Sums of squares for a spin-½ chain of period two with ZXX, YIY and XX terms

Each cell n ∈ ℤ has two spins ½, with Pauli matrices (Xₙ, Yₙ, Zₙ) and (X′ₙ, Y′ₙ, Z′ₙ), and

H = Σₙ [−Z′ₙXₙ₊₁X′ₙ₊₁ − YₙYₙ₊₁ + 0.5 X′ₙXₙ₊₁].

Bound the ground-state energy per cell, e, by writing H as a constant plus squares.

Bounds are rounded outwards (lower ones down, upper ones up), but values after ≈ are rounded to the nearest. Gaps come from the printed numbers.

Term by term, e ≥ −2.5. Anticommuting terms do better: (−Z′₁X₂X′₂ − Y₁Y₂ + 0.5X′₁X₂)² = 2.25, so e ≥ −1.5.

A square A†A has a nonnegative mean, and a Pauli string's lies in [−1, 1]. Write ≃ for equality once summed over translates.
A = 3 + X′₁X₂ − 2Y₁Y₂ − 2Z′₁X₂X′₂ has A†A = 18 + 6X′₁X₂ − 12Y₁Y₂ − 12Z′₁X₂X′₂.
The summand of H is then ≃ (1/12) A†A − 3/2, so e ≥ −3/2 ≈ −1.5000. That does no better than the anticommuting sets.

Matrix-product states of bond dimension χ give e ≤ −1.196 (χ = 2), −1.281 (χ = 4) and −1.287 (χ = 8 to 32). The best product state found has −1.1936, which puts the correlation energy at about 0.0934. Gaps to −1.287 below are fractions of that.

A semidefinite program finds the best squares built from all strings, of limited length, in a window of sites (ordered 1, 1′, 2, …), with leftover terms of H bounded by their size:

most factors | most sites spanned | window | strings | e ≥ | gap | time
1 | 1 | 4 | 13 | −2.5 | 13× | 0.01 s
1 | 1 | 12 | 37 | −2.5 | 13× | 0.01 s
2 | 2 | 4 | 40 | −1.50001 | 228% | 0.01 s
2 | 2 | 10 | 112 | −1.50001 | 228% | 0.02 s
2 | 3 | 6 | 100 | −1.492 | 219% | 0.03 s
3 | 3 | 4 | 112 | −1.50001 | 228% | 0.02 s
3 | 3 | 6 | 208 | −1.376 | 95% | 0.04 s
2 | 3 | 10 | 184 | −1.489 | 216% | 0.04 s
3 | 3 | 8 | 304 | −1.353 | 71% | 0.06 s
3 | 3 | 12 | 496 | −1.350 | 67% | 0.09 s
3 | 4 | 6 | 397 | −1.357 | 75% | 0.08 s
4 | 4 | 6 | 640 | −1.356 | 74% | 0.1 s
4 | 4 | 8 | 1024 | −1.319 | 34% | 0.2 s

So −1.319 ≤ e ≤ −1.287. The lower bound comes from the row (4, 4, 8), by a separate certificate that is not printed.

uncertified mean | best row's optimum | trial state
Z′ₙXₙ₊₁X′ₙ₊₁ | 0.436 | 0.396
YₙYₙ₊₁ | 0.698 | 0.744
X′ₙXₙ₊₁ | −0.370 | −0.295